Kambe's coupling scheme for a Heisenberg magnet on a trigonal bipyramid

Site i has spin sᵢ and spin vector Sᵢ (ħ = 1). Find the lowest eigenvalue E₀, and the fields h at which the magnetization jumps when −hΣᵢ Sᵢᶻ is added, for
  (a) H = 2S₁·S₂ + S₁·S₃ + 2S₁·S₄ + 2S₁·S₅ + S₂·S₃ + 2S₂·S₄ + 2S₂·S₅ + 2S₃·S₄ + 2S₃·S₅, with all spins 1/2
  (b) H = −S₁·S₂ + 2S₁·S₃ + 3S₁·S₄ + 3S₁·S₅ + 2S₂·S₃ + 3S₂·S₄ + 3S₂·S₅ + 3S₃·S₄ + 3S₃·S₅, with all spins 1/2
  (c) H = 2S₁·S₂ + 5S₁·S₃ + 2S₁·S₄ + 2S₁·S₅ + 5S₂·S₃ + 2S₂·S₄ + 2S₂·S₅ + 2S₃·S₄ + 2S₃·S₅, with all spins 1/2
  (d) H = S₁·S₂ − 2S₁·S₃ + 2S₁·S₄ + 2S₁·S₅ − 2S₂·S₃ + 2S₂·S₄ + 2S₂·S₅ + 2S₃·S₄ + 2S₃·S₅, with all spins 1

(a) Let A = S₁ + S₂, B = A + S₃, C = S₄ + S₅, S = B + C. Then
  H = 2S₁·S₂ + A·S₃ + 2B·C = (1/2)A² − (1/2)B² − C² + S² − 15/8.
These squares commute, a group of spin p has the square p(p + 1), and only the triangle rule ties their spins. For each spin of each group, keep the least sum of the terms within it, with the spins of its two parts that reach it:
  For A, spin 0 gives 0; 1 gives 1
  For B, spin 1/2 from (0, 1/2) gives −3/8; 3/2 from (1, 1/2) gives 1 − 15/8 = −7/8
  For C, spin 0 gives 0; 1 gives −2
  For S, spin 1/2 from (3/2, 1) gives −7/8 − 2 + 3/4 = −17/8; 3/2 from (3/2, 1) gives −7/8 − 2 + 15/4 = 7/8; 5/2 from (3/2, 1) gives −7/8 − 2 + 35/4 = 47/8

So E₀ = −17/8 − 15/8 = −4, at total spin 1/2. Minimizing each square separately would give −5, 25% too low. The slopes of the lower convex hull of the last line are the fields: the magnetization jumps to 3/2 at h = 3 and to 5/2 at h = 5.

(b) With the same groups,
  H = −S₁·S₂ + 2A·S₃ + 3B·C = −(3/2)A² − (1/2)B² − (3/2)C² + (3/2)S².
The least partial sums are
  For A, spin 0 gives 0; 1 gives −3
  For B, spin 1/2 from (1, 1/2) gives −3 − 3/8 = −27/8; 3/2 from (1, 1/2) gives −3 − 15/8 = −39/8
  For C, spin 0 gives 0; 1 gives −3
  For S, spin 1/2 from (3/2, 1) gives −39/8 − 3 + 9/8 = −27/4; 3/2 from (3/2, 1) gives −39/8 − 3 + 45/8 = −9/4; 5/2 from (3/2, 1) gives −39/8 − 3 + 105/8 = 21/4

So E₀ = −27/4, at total spin 1/2. Every square is at its own optimum. The magnetization jumps to 3/2 at h = 9/2 and to 5/2 at h = 15/2.

(c) With the same groups,
  H = 2S₁·S₂ + 5A·S₃ + 2B·C = −(3/2)A² + (3/2)B² − C² + S² − 27/8.
The least partial sums are
  For A, spin 0 gives 0; 1 gives −3
  For B, spin 1/2 from (1, 1/2) gives −3 + 9/8 = −15/8; 3/2 from (1, 1/2) gives −3 + 45/8 = 21/8
  For C, spin 0 gives 0; 1 gives −2
  For S, spin 1/2 from (1/2, 1) gives −15/8 − 2 + 3/4 = −25/8; 3/2 from (1/2, 1) gives −15/8 − 2 + 15/4 = −1/8; 5/2 from (3/2, 1) gives 21/8 − 2 + 35/4 = 75/8

So E₀ = −25/8 − 27/8 = −13/2, at total spin 1/2. Every square is at its own optimum. The magnetization jumps to 3/2 at h = 3 and to 5/2 at h = 19/2.

(d) With the same groups,
  H = S₁·S₂ − 2A·S₃ + 2B·C = (3/2)A² − 2B² − C² + S².
The least partial sums are
  For A, spin 0 gives 0; 1 gives 3; 2 gives 9
  For B, spin 0 from (1, 1) gives 3; 1 from (0, 1) gives −4; 2 from (1, 1) gives 3 − 12 = −9; 3 from (2, 1) gives 9 − 24 = −15
  For C, spin 0 gives 0; 1 gives −2; 2 gives −6
  For S, spin 0 from (2, 2) gives −9 − 6 = −15; 1 from (3, 2) gives −15 − 6 + 2 = −19; 2 from (3, 2) gives −15 − 6 + 6 = −15; 3 from (3, 2) gives −15 − 6 + 12 = −9; 4 from (3, 2) gives −15 − 6 + 20 = −1; 5 from (3, 2) gives −15 − 6 + 30 = 9

So E₀ = −19, at total spin 1. Minimizing each square separately would give −30, 58% too low. The magnetization jumps to 2 at h = 4, to 3 at h = 6, to 4 at h = 8 and to 5 at h = 10.